A lower bound worked in full for BrCC, (3e, 3o)

The model geometry is Cs, with these bond lengths in Å: C1–C2 1.27; C2–Br 1.77. Angle: Br–C2–C1 162°. H is the Coulomb Hamiltonian of 3 electrons in the 3 natural orbitals of a ²A′ CASSCF/def2-SVP solution, with 22 inner orbitals (17 a′, 5 a″) kept full.

Orbitals (Cs labels; main atomic weights):
1 (a″): π(C1–C2); C1 2p 51%, C2 2p 48%
2 (a′): on C1; C1 2p 59%, C1 2s 37%
3 (a″): π*(C1–C2); C1 2p 49%, C2 2p 48%

With E_pq = Σ_σ a†_pσ a_qσ, and leaving out the constant energy of the nuclei and inner orbitals, H = Σ h_pq E_pq + ½ Σ (pq|rs)(E_pq E_rs − δ_qr E_ps). The integrals below, rounded to whole millihartrees (mEh), define this finite model, whose lower bounds say nothing about the continuum. Those not related to them by permutation symmetry are zero.
h₁₁ = −1293, h₂₂ = −1415, h₃₃ = −987, h₁₃ = −120
(11|11) = 471, (22|22) = 648, (33|33) = 492, (11|22) = 416, (11|33) = 469, (22|33) = 449
(12|12) = 27, (13|13) = 139, (23|23) = 47
(11|13) = 9, (12|23) = 30, (13|22) = 129, (13|33) = 13

Enclose its lowest doublet energy E by a trial state and a certificate short enough to check.

Energy bounds are rounded outwards (lower ones down, upper ones up), and floors on eigenvalues and the certificate's constant are rounded down. Gaps come from the printed energies.

The determinant Φ with occupations |210⟩ has E₀ = 2h₁₁ + h₂₂ + (11|11) + 2(11|22) − (12|12) = −2725. These orthogonal functions have its spin:
E₃₁²Φ/2, with coupling to Φ (13|13) = 139, lies −2h₁₁ + 2h₃₃ − (11|11) + (33|33) − 2(11|22) + 2(22|33) + (12|12) − (23|23) = 679 above it
E₃₂E₂₁Φ, with squared norm 2 and coupling to Φ h₁₃ + (11|13) + (12|23) + (13|22) = 48
On Φ and these, H − E₀ has the lower triangle [0; 139, 679; 48, −38, 656]. The coefficients 1, −0.2, −0.08 give E ≤ −2725 − 33.1376/1.0528 ≤ −2756.47. Full CI, which is numerically exact, gives E ≤ −2758.673, so the correlation energy E₀ − E is 33.673 mEh.

On 3 electrons, H is a sum over pairs of K = (h + h′)/2 + v, where h and h′ act on the pair's two electrons and v is their repulsion. A doublet has on average 1.5 singlet and 1.5 triplet pairs. Each costs at least K's lowest eigenvalue for its spin (the D condition). The normalized pair 11 has 2×(−1293)/2 + 471 = −822.0, and 12 has (−1293 − 1415)/2 + 416 ± 27. Here are K's blocks, as rounded lower triangles, each with a floor on its eigenvalues that was proved by exact elimination.
Singlet 11, 13, 22, 33: [−822.0; −72.1, −532.0; 27.0, 42.4, −767.0; 139.0, −66.5, 47.0, −495.0] ≥ −881.8
Singlet 12, 23: [−911.0; 99.0, −705.0] ≥ −950.9
Triplet 12, 23: [−965.0; −39.0, −799.0] ≥ −973.8
Triplet 13: −810.0
So E ≥ −1.5×950.9 − 1.5×973.8 ≥ −2887.1, a gap of 381% of the correlation energy.

Holes give the Q condition. The full shell has the Fock elements F₁₁ = −1293 + 471 + 2×416 − 27 + 2×469 − 139 = 782, F₂₂ = −1415 + 648 + 2×416 − 27 + 2×449 − 47 = 889, F₃₃ = −987 + 492 + 2×469 − 139 + 2×449 − 47 = 1155 and F₁₃ = 130, and the energy tr(h + F) = −869. Its 3 holes have −F for h and the same repulsion, and form 1.5 singlet and 1.5 triplet pairs.
Singlet 11, 13, 22, 33: [−311.0; −79.2, −360.5; 27.0, 42.4, −241.0; 139.0, −73.5, 47.0, −663.0] ≥ −720.7
Singlet 12, 23: [−392.5; 94.0, −526.0] ≥ −574.6
Triplet 12, 23: [−446.5; −34.0, −620.0] ≥ −626.5
Triplet 13: −638.5
So E ≥ −869 − 1.5×720.7 − 1.5×638.5 = −2907.8, a gap of 443%.

Subtracting squares first does better. Let γ_pq = ⟨E_pq⟩ and Γ_pq,rs = Σ_στ ⟨a†_pσ a†_qτ a_sτ a_rσ⟩ = Γ_qp,sr = Γ_rs,pq in a real state, so that ⟨H⟩ = Σ h_pq γ_pq + ½ Σ (pr|qs) Γ_pq,rs. ‖B‖² is ⟨B†B⟩ summed over any spin components, P†_pq = a†_p↑a†_q↓ + a†_q↑a†_p↓ (one term if p = q), and σ_pq = a†_p σ a_q with Pauli's matrices.
s₁ = ‖P†₁₁ − 0.39P†₁₃ + 0.22P†₃₃‖² = 1.3526 − 1.1521γ₁₁ − 0.2005γ₃₃ + 0.9516γ₁₃ + 0.5Γ₁₁,₁₁ + 0.1521Γ₁₃,₁₃ + 0.1521Γ₁₃,₃₁ + 0.0242Γ₃₃,₃₃ − 0.78Γ₁₁,₁₃ + 0.22Γ₁₁,₃₃ − 0.1716Γ₁₃,₃₃
s₂ = ‖P†₁₂ + 0.24P†₂₃‖² = 2.1152 − γ₁₁ − 1.0576γ₂₂ − 0.0576γ₃₃ − 0.48γ₁₃ + Γ₁₂,₁₂ + Γ₁₂,₂₁ + 0.0576Γ₂₃,₂₃ + 0.0576Γ₂₃,₃₂ + 0.48Γ₁₂,₂₃ + 0.48Γ₁₂,₃₂
s₃ = ‖P†₂₂ + 0.09P†₁₁ + 0.03P†₃₃‖² = 1.009 − 0.0081γ₁₁ − γ₂₂ − 0.0009γ₃₃ + 0.00405Γ₁₁,₁₁ + 0.5Γ₂₂,₂₂ + 0.00045Γ₃₃,₃₃ + 0.09Γ₁₁,₂₂ + 0.0027Γ₁₁,₃₃ + 0.03Γ₂₂,₃₃
s₄ = ‖σ₁₃ − 0.21σ₃₁ + 0.2σ₁₁ − 0.12σ₂₂‖² = 0.2523γ₁₁ + 0.0432γ₂₂ + 3γ₃₃ + 1.2γ₁₃ − 0.12Γ₁₁,₁₁ + 0.048Γ₁₂,₁₂ + 0.096Γ₁₂,₂₁ − 2.0882Γ₁₃,₁₃ − 1.0441Γ₁₃,₃₁ − 0.0432Γ₂₂,₂₂ − 0.948Γ₁₁,₁₃ + 1.26Γ₁₁,₃₃ + 0.3792Γ₁₂,₂₃ + 0.1896Γ₁₂,₃₂

In ⟨H⟩ − 110.2s₁ − 18.1s₂ − 196.7s₃ − 73.1s₄, these coefficients change:
constant: −1.3526×110.2 − 2.1152×18.1 − 1.009×196.7 ≥ −385.82
γ₁₁: −1293 + 1.1521×110.2 + 18.1 + 0.0081×196.7 − 0.2523×73.1 ≈ −1164.79
γ₂₂: −1415 + 1.0576×18.1 + 196.7 − 0.0432×73.1 ≈ −1202.32
γ₃₃: −987 + 0.2005×110.2 + 0.0576×18.1 + 0.0009×196.7 − 3×73.1 ≈ −1182.99
γ₁₃: −240 − 0.9516×110.2 + 0.48×18.1 − 1.2×73.1 ≈ −423.9
Γ₁₁,₁₁: 235.5 − 0.5×110.2 − 0.00405×196.7 + 0.12×73.1 ≈ 188.38
Γ₁₂,₁₂: 416 − 18.1 − 0.048×73.1 ≈ 394.39
Γ₁₂,₂₁: 27 − 18.1 − 0.096×73.1 ≈ 1.88
Γ₁₃,₁₃: 469 − 0.1521×110.2 + 2.0882×73.1 ≈ 604.89
Γ₁₃,₃₁: 139 − 0.1521×110.2 + 1.0441×73.1 ≈ 198.56
Γ₂₂,₂₂: 324 − 0.5×196.7 + 0.0432×73.1 ≈ 228.81
Γ₂₃,₂₃: 449 − 0.0576×18.1 ≈ 447.96
Γ₂₃,₃₂: 47 − 0.0576×18.1 ≈ 45.96
Γ₃₃,₃₃: 246 − 0.0242×110.2 − 0.00045×196.7 ≈ 243.24
Γ₁₁,₁₃: 18 + 0.78×110.2 + 0.948×73.1 ≈ 173.25
Γ₁₁,₂₂: 27 − 0.09×196.7 ≈ 9.3
Γ₁₁,₃₃: 139 − 0.22×110.2 − 0.0027×196.7 − 1.26×73.1 ≈ 22.12
Γ₁₂,₂₃: 60 − 0.48×18.1 − 0.3792×73.1 ≈ 23.59
Γ₁₂,₃₂: 258 − 0.48×18.1 − 0.1896×73.1 ≈ 235.45
Γ₁₃,₃₃: 26 + 0.1716×110.2 ≈ 44.91
Γ₂₂,₃₃: 47 − 0.03×196.7 ≈ 41.1
Sharing each, unrounded, among its equal moments gives new integrals, and a new K.
Singlet 11, 13, 22, 33: [−788.04; −27.36, −370.44; 9.30, 42.43, −744.70; 22.12, −118.11, 41.10, −696.50] ≥ −793.11
Singlet 12, 23: [−787.28; 23.55, −698.74] ≥ −793.16
Triplet 12, 23: [−791.04; 0.04, −790.65] ≥ −791.05
Triplet 13: at least −767.57
So E ≥ −385.82 − 1.5×793.16 − 1.5×791.05 ≥ −2762.14, a gap of 10%, and with the short trial state −2762.14 ≤ E ≤ −2756.47.

What each square buys, with the weights optimized afresh each time:
square | E ≥ with those up to it | E ≥ with all but it
s₁ | −2777.2 | −2787.3
s₂ | −2776.1 | −2767.4
s₃ | −2769.8 | −2776.1
s₄ | −2762.1 | −2769.8

A semidefinite program over all squares of aa, a†a† and a†a (DQG) certifies −2761.62 (a gap of 8.8%, in 0.02 s). Adding T1 and T2′, the sums of two squares of cubic operators whose three-electron terms cancel, gives −2758.674 (exact but for rounding).